The Hartree–Fock weight in triplet BeP⁺, from energy moments

BeP⁺ has a bond of 2.02 Å, with z pointing from Be to P. Ĥ is the Coulomb Hamiltonian of 6 electrons (12 more are frozen) in 8 orbitals: 5σ² 6σ² 2π² of Hartree–Fock (ROHF) in cc-pVTZ, and the 4 virtual combinations closest to the ANO-RCC-MB space. Its rounded integrals define a finite-basis problem, not the continuum one. Energies are in mEh, with totals counted from E(ROHF) = −355.037 Eh. The spin-averaged Fock levels are 5σ −960 (77% on P), 6σ −615 (73% on P), 2π −383 (87% on P), 7σ −254 (90% on Be), 3π −117 (87% on Be) and 8σ 131 (59% on Be). Percentages are uncertified weights of orbitals on atoms and, below, of vectors in excitations i → a of the ROHF determinant (only the largest are listed).

ψ is the lowest of 384 ³A₂ states (in C₂v), with energy E₀. Bound w = |⟨Φ|ψ⟩|², for the ROHF determinant Φ, from its Lanczos coefficients a_k (diagonal) and b_k, which encode its energy moments, and a sharp floor under the second level. Bounds are rounded outwards. Widths are taken from the printed bounds; other table entries, intermediate steps and diagnostics use unrounded values.

As exceptions, (V/D)², the share of the variance and the share of the slack come from the printed numbers.

The second ³A₂ level (82% 6σ → 7σ), rounded down, is β = 63. A verified Cholesky factorization of Ĥ − β plus a rank-one term proves that only ψ lies below it (this step needs the whole matrix, and is not timed below). So w is Φ's whole weight below 63. These are the heaviest excitations in ψ, each with the norm V and mean energy D of its part of ĤΦ, and the first-order weight (V/D)² (all uncertified):
excitation | coupling V | energy D | (V/D)² | weight in ψ
6σ → 7σ | 8 | 135 | 0.0035 | 0.022
6σ 2π → 7σ 3π | 54 | 586 | 0.0085 | 0.014
6σ² → 7σ² | 41 | 530 | 0.0060 | 0.011
5σ 6σ → 2π 3π | 54 | 733 | 0.0054 | 0.0054
6σ 2π → 3π 8σ | 56 | 791 | 0.0050 | 0.0046

Their V² make up 40% of the variance, b₁² = 162.87². With a₁ = 0, Cantelli's inequality gives w ≥ 63²/(63² + 162.87²) ≈ 0.130. Next, a₂ = 935.40, so the Ritz values are 467.7 ∓ √(467.7² + 162.87²) = −27.55 and 962.95. As E₀ is below the first, averaging (Ĥ − 962.95)² in Φ gives w ≤ (162.87² + 962.95²)/990.50² ≈ 0.973 (Gauss). For the other side, the pivots of the Lanczos matrix minus β start from d₁ = −63, with d₂ = 935.40 − 63 + 162.87²/63 = 1293.5. Closing the chain with a* = β + b₂²/d₂ = 63 + 435.67²/1293.5 = 209.7 makes β an eigenvalue, with the levels −76.2, 63 and 1158.4 (Gauss–Radau) and the lowest eigenvector (1, −0.4681, 0.7131). No spectrum with these moments has less weight below β (Chebyshev–Markov–Stieltjes), so w ≥ 1/(1 + 0.4681² + 0.7131²) ≈ 0.578.

Repeating this for 10 steps (0.8 ms to find a_k and b_k), the lowest levels also enclose E₀ (Lehmann, Ritz). The last column uses the uncertified w = 0.92156:
k | a_k | b_k | d_k | a* | E₀ ≥ | E₀ ≤ | w ≥ | w ≤ | width/(1 − w)
1 | 0 | 163 | −63 | −358 | −421.1 | 0 | 0.130 | 1 | 11
2 | 935 | 436 | 1293 | 210 | −76.3 | −27.5 | 0.578 | 0.973 | 5.0
3 | 1341 | 753 | 1131 | 564 | −46.7 | −31.9 | 0.788 | 0.960 | 2.2
4 | 1946 | 1232 | 1382 | 1162 | −40.4 | −33.3 | 0.857 | 0.953 | 1.2
5 | 2559 | 1385 | 1397 | 1437 | −38.2 | −34.2 | 0.885 | 0.947 | 0.79
6 | 2745 | 1176 | 1308 | 1120 | −37.1 | −34.9 | 0.902 | 0.941 | 0.50
7 | 2163 | 1066 | 1043 | 1152 | −36.6 | −35.4 | 0.910 | 0.935 | 0.32
8 | 2153 | 913 | 1001 | 896 | −36.29 | −35.70 | 0.915 | 0.930 | 0.19
9 | 1931 | 940 | 1035 | 917 | −36.14 | −35.83 | 0.9192 | 0.9274 | 0.10
10 | 1895 | 1158 | 978 | 1433 | −36.09 | −35.90 | 0.9206 | 0.9259 | 0.068

At k = 3, 78% of the slack is in the lower bound, whose spectrum puts 0.18 at 63. The true second level has 0.023, and the heaviest excited levels have 0.023 at 63 (82% 6σ → 7σ), 0.018 at 183 (69% 2π → 3π) and 0.0045 at 496 (58% 6σ → 8σ), uncertified. Lowering β to 13 or −16 would leave w ≥ 0.502 or 0.102. Knowing E₀ = −36.05 would give Eckart's w ≥ 63/99.05 ≈ 0.636, and Gordon's w ≤ 1/(1 + (36.05/162.87)²) ≈ 0.954, and then [0.873, 0.941] at k = 2, [0.905, 0.934] at k = 3 and [0.913, 0.929] at k = 4.

Varying Be–P, with new orbitals each time:
Be–P | b₁ | a₂ | b₂ | β | w ≥ (Cantelli) | w at k = 2 | w later | heaviest excitation
1.80 Å | 161 | 1043 | 469 | 77 | 0.185 | [0.652, 0.978] | [0.9410, 0.9460] at k = 9 | 1.4% 6σ → 7σ
2.02 Å | 163 | 935 | 436 | 63 | 0.130 | [0.578, 0.973] | [0.9212, 0.9244] at k = 11 | 2.2% 6σ → 7σ
2.40 Å | 157 | 756 | 374 | 47 | 0.082 | [0.494, 0.962] | [0.8731, 0.8767] at k = 12 | 4.3% 6σ → 7σ
2.70 Å | 153 | 661 | 331 | 36 | 0.052 | [0.440, 0.954] | [0.8402, 0.8451] at k = 12 | 5.8% 6σ → 7σ
3.20 Å | 151 | 579 | 288 | 18 | 0.014 | [0.334, 0.944] | [0.8092, 0.8126] at k = 13 | 7.8% 6σ → 7σ

So w falls at each step from 1.80 Å to 3.20 Å.